The order of the levels of a one-electron model of Ca

In the continuum in three dimensions, H = −½∇² + V(r) in atomic units, with V(r) = −(1 + 19/(1 + 2.5(e^(1.4r) − 1)))/r. The parameters are round model values. A level's label starts with its number of radial nodes plus ℓ + 1. In what order do the bound levels come, as 20 spin-½ particles fill them, and how short a proof does each step have?

Bounds are rounded outwards (lower ones down, upper ones up), and each staircase's heights away from the curve that it bounds, sometimes with an extra margin. Gaps between levels come from the printed numbers.

At a fixed energy ε, w = √r times the radial function obeys w″ = Qw in the variable ln r, with Q = (ℓ + ½)² + 2r²(V − ε). By Sturm's theorem its zeros count the sector's levels below ε, and raising Q can only remove zeros. So a staircase above Q can prove that one level is below ε, and a staircase below Q that the next is above. The table lists consecutive levels from a validated integration, with the running number of states. It then gives the gap to the next level, between the middles of their intervals and relative to the lower one's binding energy, a separating ε, and the fewest steps found for the two staircases, with at most 60 each and round radii.

level | E between | states | gap | ε | steps
1s | −144.8 and −144.7 | 2 | 90% | −53 | 5 + 4
2s | −14.18 and −14.17 | 4 | 19% | −12.3 | 50 + 46
2p | −11.51 and −11.50 | 10 | 90% | −6 | 7 + 6
3s | −1.189 and −1.188 | 12 | 51% | −0.8 | 33 + 28
3p | −0.5871 and −0.5870 | 18 | 74% | −0.3 | 16 + 11
4s | −0.1515 and −0.1514 | 20 | 37% | −0.11 | 17 + 19
4p | −0.09544 and −0.09543 | 26 | 35% | −0.08 | 20 + 16
5s | −0.06209 and −0.06208 | 28 | 7.0% | – | none found
3d | −0.05775 and −0.05774 | 38 | – | – | –
In this model the 20 particles close the 4s shell, at least 0.0559 below 4p.

Two of these pairs of staircases are written out below. On a step of height ±k², let a be k times its length in ln r. Then y = w′/w becomes k(y + k tanh a)/(k + y tanh a) for +k², and k(y − k tan a)/(k + y tan a) for −k². A finite first step starts w at y = k, and the last step adds a zero if it's entered with y < −k. A wall is an infinitely high step, which starts w at zero or ends the count. Each row gives the radius where a step ends, its height (proved in interval arithmetic), a, the new y and the zeros so far. The proof itself uses unrounded a and y.

For 3p < −0.3, Q = 2.25 − 2r + 0.6r² − 76r/(5e^(1.4r) − 3), and a staircase above Q must give at least two zeros:
r | height | a | y | zeros
0.04 | 2.26 | – | 1.503 | 0
0.068 | 0.85 | 0.4892 | 1.105 | 0
0.094 | 0.05 | 0.07240 | 0.8259 | 0
0.12 | −0.57 | 0.1844 | 0.5690 | 0
0.15 | −1.11 | 0.2351 | 0.2804 | 0
0.185 | −1.63 | 0.2678 | −0.06590 | 0
0.235 | −2.14 | 0.3500 | −0.6099 | 0
0.33 | −2.71 | 0.5589 | −2.134 | 0
1.05 | −3.42 | 2.141 | 0.2689 | 1
1.3 | −2.88 | 0.3624 | −0.3534 | 1
1.6 | −2.17 | 0.3059 | −0.8857 | 1
1.95 | −1.38 | 0.2324 | −1.416 | 1
2.55 | −0.05 | 0.05999 | −2.308 | 1
3.5 | 2.21 | 0.4708 | −5.194 | 1
6.4 | 14.02 | 2.260 | 4.284 | 2
∞ | wall | – | – | 2

For 4s > −0.3, Q = 0.25 − 2r + 0.6r² − 76r/(5e^(1.4r) − 3), and a staircase below Q must give at most three zeros:
r | height | a | y | zeros
0.0035 | 0.11 | – | 0.3317 | 0
0.0095 | −0.12 | 0.3459 | 0.1538 | 0
0.018 | −0.43 | 0.4191 | −0.1253 | 0
0.031 | −0.88 | 0.5100 | −0.7024 | 0
0.054 | −1.58 | 0.6976 | −3.303 | 0
0.19 | −4.21 | 2.581 | −1.003 | 1
1.6 | −6.05 | 5.241 | 1.890 | 3
2.3 | −4.18 | 0.7420 | 0.008400 | 3
3.2 | −2.61 | 0.5335 | −0.9429 | 3
4.6 | −0.57 | 0.2740 | −1.780 | 3
∞ | 3.63 | – | k ≈ 1.905 | 3

For 4s < −0.11, Q = 0.25 − 2r + 0.22r² − 76r/(5e^(1.4r) − 3), and a staircase above Q must give at least four zeros:
r | height | a | y | zeros
0.0067 | 0.26 | – | 0.5099 | 0
0.014 | −0.01 | 0.07369 | 0.3651 | 0
0.0215 | −0.28 | 0.2270 | 0.2095 | 0
0.031 | −0.55 | 0.2714 | 0.002892 | 0
0.044 | −0.87 | 0.3266 | −0.3128 | 0
0.062 | −1.28 | 0.3880 | −0.8739 | 0
0.165 | −1.79 | 1.310 | 4.073 | 1
0.235 | −3.87 | 0.6957 | 0.8907 | 1
0.32 | −4.73 | 0.6715 | −0.6319 | 1
1.4 | −5.39 | 3.427 | −1.426 | 2
4.8 | −4.36 | 2.573 | −0.06314 | 3
6.1 | −3.78 | 0.4660 | −1.058 | 3
7.3 | −2.63 | 0.2912 | −1.920 | 3
8.7 | −0.49 | 0.1228 | −3.033 | 3
11 | 4.88 | 0.5182 | −5.724 | 3
16.5 | 27.15 | 2.113 | 9.916 | 4
∞ | wall | – | – | 4

For 4p > −0.11, Q = 2.25 − 2r + 0.22r² − 76r/(5e^(1.4r) − 3), and a staircase below Q must give at most two zeros:
r | height | a | y | zeros
0.059 | 0.28 | – | 0.5292 | 0
0.074 | −0.11 | 0.07513 | 0.4501 | 0
0.09 | −0.49 | 0.1370 | 0.3248 | 0
0.105 | −0.82 | 0.1396 | 0.1881 | 0
0.12 | −1.12 | 0.1413 | 0.03661 | 0
0.14 | −1.48 | 0.1875 | −0.1931 | 0
0.16 | −1.8 | 0.1792 | −0.4478 | 0
0.185 | −2.16 | 0.2134 | −0.8204 | 0
0.225 | −2.63 | 0.3174 | −1.623 | 0
0.285 | −3.17 | 0.4209 | −4.088 | 0
2 | −4.21 | 3.998 | 4.977 | 2
2.9 | −2.79 | 0.6206 | 1.209 | 2
5.8 | −2.47 | 1.089 | −0.7280 | 2
6.8 | −1.98 | 0.2238 | −1.188 | 2
7.8 | −1.19 | 0.1497 | −1.619 | 2
8.9 | 0.03 | 0.02285 | −2.053 | 2
10.5 | 1.87 | 0.2261 | −2.625 | 2
13 | 5.5 | 0.5009 | −3.196 | 2
∞ | 13.42 | – | k ≈ 3.663 | 2